From DQ towards DQG, one inequality at a time: cyanoketene (C₃HNO), (6e, 5o)

The model geometry is planar Cs, with these bond lengths in Å: C1–O 1.15; C1–C2 1.29; C2–C3 1.41; C3–N 1.14; C2–H 1.08. Angles: O–C1–C2 180°, C2–C3–N 180°, C3–C2–C1 122°, H–C2–C1 122°. H is the Coulomb Hamiltonian of 6 electrons in the 5 natural orbitals of a ¹A′ CASSCF/cc-pVDZ solution, with 14 inner orbitals (14 a′) kept full. This finite model is defined by its integrals in double precision, and its lower bounds say nothing about the continuum.

Orbitals (Cs labels; main atomic weights):
1 (a″): π(C1–O); O 2p 72%, C1 2p 26%
2 (a″): π(C–C); C2 2p 53%, C3 2p 20%
3 (a″): π(C3–N); N 2p 50%, C3 2p 28%
4 (a″): π*(C3–N); N 2p 35%, C3 2p 33%, C1 2p 22%
5 (a″): π*(C–O, C–C); C1 2p 32%, C2 2p 31%, C3 2p 20%

The determinant Φ with occupations |22200⟩ lies at −243.4731 hartree. E is H's lowest singlet eigenvalue, in millihartree (mEh) from there, and −E will be called the correlation energy. Starting from the DQ lower bound, how much does each short violated inequality of type G buy?

Energy bounds are rounded outwards (lower ones down, upper ones up). The gaps and percentages that follow come from the printed numbers.

⟨H⟩ is linear in the one- and two-electron density matrices (the moments), so its minimum under conditions that every state obeys is a lower bound, here certified in interval arithmetic. The minimizing moments are called the optimum. With annihilators a, occupations n = a†a and their total N, ⟨B†B⟩ ≥ 0 for any linear combination B of monomials aa (D), a†a† (Q) or a†a (G). The moments are spin-invariant, and obey the sum rules ⟨X(N − 6)⟩ = ⟨XS_z⟩ = 0 for X = 1 or a†a.

Full CI (50 ¹A′ functions) gives a state Ψ with the leading weights |22200⟩ 0.950, |22020⟩ 0.018, |21111⟩ 0.011, |20202⟩ 0.0053, |20220⟩ 0.0029, |22011⟩ 0.0026 and occupations 1.994, 1.965, 1.940, 0.062, 0.039. Ψ proves E ≤ −48.133 and is numerically exact, so a lower bound's gap to that is its own slack. DQ gives E ≥ −71.9, a gap of 49% of the correlation energy, and DQG gives E ≥ −49.793 (3.4%, in 0.04 s). Each step below finds a few monomials that expose a violation in the last optimum, imposes the condition on all their combinations (a small block of its matrix), and minimizes again. Progress is given as a share of the way from DQ to DQG. Moments are uncertified, and those of the DQ optimum include the occupations 1.994, 1.946, 1.943, 0.060, 0.057.

Step 1. The optimum violates G on orbitals 4 [π*(C3–N)] and 5 [π*(C–O, C–C)]. Take B₁ = a†₅↓a₄↓ and B₂ = a†₄↑a₅↑.
rounded mean of | Ψ | DQ
B₁†B₁ = n₄↓(1−n₅↓) = n₄↓ − n₄↓n₅↓ | 0.030 | 0.002
B₂†B₂ = (1−n₄↑)n₅↑ = n₅↑ − n₄↑n₅↑ | 0.018 | 0.001
B₁†B₂ = a†₄↓a₅↓a†₄↑a₅↑ = a†₄↑a†₄↓a₅↓a₅↑ | 0.010 | 0.020
In the last column the cross term's size exceeds the Cauchy–Schwarz limit √(0.002×0.001) = 0.001. For B = B₁ − B₂, ⟨B†B⟩ = 0.002 + 0.001 − 2×0.020 = −0.037, against 0.028 in Ψ. Then E ≥ −69.7, up by 2.2, and 10% of the way.

Step 2. The optimum violates G on orbitals 2 [π(C–C)] and 3 [π(C3–N)]. Take B₁ = a†₃↑a₂↓ and B₂ = a†₂↑a₃↓.
rounded mean of | Ψ | after step 1
B₁†B₁ = n₂↓(1−n₃↑) = n₂↓ − n₂↓n₃↑ | 0.023 | 0.001
B₂†B₂ = (1−n₂↑)n₃↓ = n₃↓ − n₂↑n₃↓ | 0.011 | −0.003
B₁†B₂ = a†₂↓a₃↑a†₂↑a₃↓ = −a†₂↑a†₂↓a₃↓a₃↑ | −0.008 | −0.009
The last column's −0.003 for B₂ is already impossible, and the cross term makes it worse. For B = B₁ + B₂, ⟨B†B⟩ = 0.001 − 0.003 − 2×0.009 = −0.020, against 0.018 in Ψ. Then E ≥ −69.3, up by 0.4, and 12% of the way.

Step 3. The optimum violates G on orbitals 2 [π(C–C)], 3 [π(C3–N)], 4 [π*(C3–N)] and 5 [π*(C–O, C–C)]. Take B₁ = a†₄↑a₂↑, B₂ = a†₃↑a₅↑ and B₃ = a†₃↓a₅↓.
rounded mean of | Ψ | after step 2
B₁†B₁ = n₂↑(1−n₄↑) = n₂↑ − n₂↑n₄↑ | 0.960 | 0.964
B₂†B₂ = (1−n₃↑)n₅↑ = n₅↑ − n₃↑n₅↑ | 0.009 | 0.029
B₃†B₃ = (1−n₃↓)n₅↓ = n₅↓ − n₃↓n₅↓ | 0.009 | 0.029
B₁†B₂ = a†₂↑a₄↑a†₃↑a₅↑ = a†₂↑a†₃↑a₅↑a₄↑ | 0.018 | 0.166
B₁†B₃ = a†₂↑a₄↑a†₃↓a₅↓ = a†₂↑a†₃↓a₅↓a₄↑ | 0.060 | 0.135
B₂†B₃ = a†₅↑a₃↑a†₃↓a₅↓ = −a†₃↓a†₅↑a₅↓a₃↑ | 0.002 | 0.000
For B = B₁ − 3B₂ − 2B₃, the last column gives ⟨B†B⟩ = 0.964 + 9×0.029 + 4×0.029 − 6×0.166 − 4×0.135 + 12×0.000 = −0.195, against 0.753 in Ψ. Then E ≥ −66.8, up by 2.5, and 23% of the way.

Step 4. The optimum violates G on orbitals 2 [π(C–C)], 3 [π(C3–N)], 4 [π*(C3–N)] and 5 [π*(C–O, C–C)]. Take B₁ = a†₅↑a₃↑, B₂ = a†₅↓a₃↓ and B₃ = a†₂↑a₄↑.
rounded mean of | Ψ | after step 3
B₁†B₁ = n₃↑(1−n₅↑) = n₃↑ − n₃↑n₅↑ | 0.959 | 0.963
B₂†B₂ = n₃↓(1−n₅↓) = n₃↓ − n₃↓n₅↓ | 0.959 | 0.963
B₃†B₃ = (1−n₂↑)n₄↑ = n₄↑ − n₂↑n₄↑ | 0.009 | 0.027
B₁†B₂ = a†₃↑a₅↑a†₅↓a₃↓ = −a†₃↑a†₅↓a₅↑a₃↓ | 0.002 | 0.004
B₁†B₃ = a†₃↑a₅↑a†₂↑a₄↑ = a†₂↑a†₃↑a₅↑a₄↑ | 0.018 | 0.145
B₂†B₃ = a†₃↓a₅↓a†₂↑a₄↑ = a†₂↑a†₃↓a₅↓a₄↑ | 0.060 | 0.113
For B = B₁ + B₂ − 6B₃, the last column gives ⟨B†B⟩ = 0.963 + 0.963 + 36×0.027 + 2×0.004 − 12×0.145 − 12×0.113 = −0.190, against 1.310 in Ψ. Then E ≥ −66.0, up by 0.8, and 27% of the way.

Step 5. The optimum violates G on orbitals 4 [π*(C3–N)] and 5 [π*(C–O, C–C)]. Take B₁ = a†₄↑a₅↓ and B₂ = a†₄↑a₄↓.
rounded mean of | Ψ | after step 4
B₁†B₁ = (1−n₄↑)n₅↓ = n₅↓ − n₄↑n₅↓ | 0.0102 | 0.0033
B₂†B₂ = (1−n₄↑)n₄↓ = n₄↓ − n₄↑n₄↓ | 0.0088 | −0.0007
B₁†B₂ = (1 − n₄↑)a†₅↓a₄↓ | 0.0040 | 0.0047
The last column's −0.0007 for B₂ is already impossible, and the cross term makes it worse. For B = B₁ − B₂, ⟨B†B⟩ = 0.0033 − 0.0007 − 2×0.0047 = −0.0068, against 0.0110 in Ψ. Then E ≥ −65.8, up by 0.2, and 28% of the way.

Step 6. The optimum violates G on orbital 1 [π(C1–O)]. For B = a†₁↑a₁↓, B†B = (1−n₁↑)n₁↓ = n₁↓ − n₁↑n₁↓ has the mean 0.0001 in Ψ, but −0.0011 in that optimum. Then E ≥ −65.6, up by 0.2, and 28% of the way.

Step 7. The optimum violates G on orbitals 1 [π(C1–O)], 2 [π(C–C)] and 3 [π(C3–N)]. Take B₁ = a†₂↑a₁↓, B₂ = a†₁↑a₂↓ and B₃ = a†₂↑a₃↓.
rounded mean of | Ψ | after step 6
B₁†B₁ = n₁↓(1−n₂↑) = n₁↓ − n₁↓n₂↑ | 0.0174 | 0.0271
B₂†B₂ = (1−n₁↑)n₂↓ = n₂↓ − n₁↑n₂↓ | 0.0028 | 0.0036
B₃†B₃ = (1−n₂↑)n₃↓ = n₃↓ − n₂↑n₃↓ | 0.0106 | 0.0034
B₁†B₂ = a†₁↓a₂↑a†₁↑a₂↓ = −a†₁↑a†₁↓a₂↓a₂↑ | −0.0051 | −0.0098
B₁†B₃ = (1 − n₂↑)a†₁↓a₃↓ | −0.0001 | 0.0028
B₂†B₃ = a†₂↓a₁↑a†₂↑a₃↓ = −a†₂↑a†₂↓a₃↓a₁↑ | 0.0002 | 0.0038
For B = B₁ + 2B₂ − 2B₃, the last column gives ⟨B†B⟩ = 0.0271 + 4×0.0036 + 4×0.0034 − 4×0.0098 − 4×0.0028 − 8×0.0038 = −0.0257, against 0.0494 in Ψ. Then E ≥ −65.4, up by 0.2, and 29% of the way.

Step 8. The optimum violates G on orbitals 2 [π(C–C)] and 3 [π(C3–N)]. Take B₁ = a†₃↑a₂↓, B₂ = a†₂↑a₃↓ and B₃ = a†₂↑a₂↓.
rounded mean of | Ψ | after step 7
B₁†B₁ = n₂↓(1−n₃↑) = n₂↓ − n₂↓n₃↑ | 0.0234 | 0.0101
B₂†B₂ = (1−n₂↑)n₃↓ = n₃↓ − n₂↑n₃↓ | 0.0106 | 0.0040
B₃†B₃ = (1−n₂↑)n₂↓ = n₂↓ − n₂↑n₂↓ | 0.0066 | 0.0001
B₁†B₂ = a†₂↓a₃↑a†₂↑a₃↓ = −a†₂↑a†₂↓a₃↓a₃↑ | −0.0084 | −0.0064
B₁†B₃ = −n₂↓a†₂↑a₃↑ | 0.0044 | 0.0029
B₂†B₃ = (1 − n₂↑)a†₃↓a₂↓ | 0.0044 | 0.0014
For B = B₁ + B₂ − B₃, the last column gives ⟨B†B⟩ = 0.0101 + 0.0040 + 0.0001 − 2×0.0064 − 2×0.0029 − 2×0.0014 = −0.0072, against 0.0062 in Ψ. Then E ≥ −65.3, up by 0.1, and 30% of the way.

Step 9. The optimum violates G on orbital 5 [π*(C–O, C–C)]. For B = a†₅↑a₅↓, B†B = (1−n₅↑)n₅↓ = n₅↓ − n₅↑n₅↓ has the mean 0.009 in Ψ, but −0.002 in that optimum. Then E ≥ −65.2, up by 0.1, and 30% of the way.

Step 10. The optimum violates G on orbitals 2 [π(C–C)], 3 [π(C3–N)], 4 [π*(C3–N)] and 5 [π*(C–O, C–C)]. Take B₁ = a†₄↓a₂↓, B₂ = a†₂↑a₄↑ and B₃ = a†₃↓a₅↓.
rounded mean of | Ψ | after step 9
B₁†B₁ = n₂↓(1−n₄↓) = n₂↓ − n₂↓n₄↓ | 0.9599 | 0.9604
B₂†B₂ = (1−n₂↑)n₄↑ = n₄↑ − n₂↑n₄↑ | 0.0086 | 0.0284
B₃†B₃ = (1−n₃↓)n₅↓ = n₅↓ − n₃↓n₅↓ | 0.0089 | 0.0279
B₁†B₂ = a†₂↓a₄↓a†₂↑a₄↑ = a†₂↑a†₂↓a₄↓a₄↑ | −0.0532 | −0.1075
B₁†B₃ = a†₂↓a₄↓a†₃↓a₅↓ = a†₂↓a†₃↓a₅↓a₄↓ | 0.0175 | 0.1315
B₂†B₃ = a†₄↑a₂↑a†₃↓a₅↓ = −a†₃↓a†₄↑a₅↓a₂↑ | −0.0018 | 0.0006
For B = B₁ + 3B₂ − 4B₃, the last column gives ⟨B†B⟩ = 0.9604 + 9×0.0284 + 16×0.0279 − 6×0.1075 − 8×0.1315 − 24×0.0006 = −0.0490, against 0.7637 in Ψ. Then E ≥ −65.1, up by 0.1, and 31% of the way.

Some later steps, taken in the same way:
step | type | the block's lowest eigenvalue | E ≥ | of the way | gap over −E
15 | G | −0.00088 | −65.0 | 31% | 35%
20 | G | −0.00027 | −64.8 | 32% | 35%
30 | G | −0.000043 | −64.7 | 33% | 34%

At step 10, withdrawing the block of step 1, 2, 3, 4, 5, 6, 7, 8, 9 or 10 would cost 0.1, under 0.1, under 0.1, 0.9, under 0.1, 0.3, 0.2, 0.3, 0.2 or 0.1 mEh. After step 30 the search finds nothing more to add. After step 30, the whole matrix still has an eigenvalue of −0.14 in G.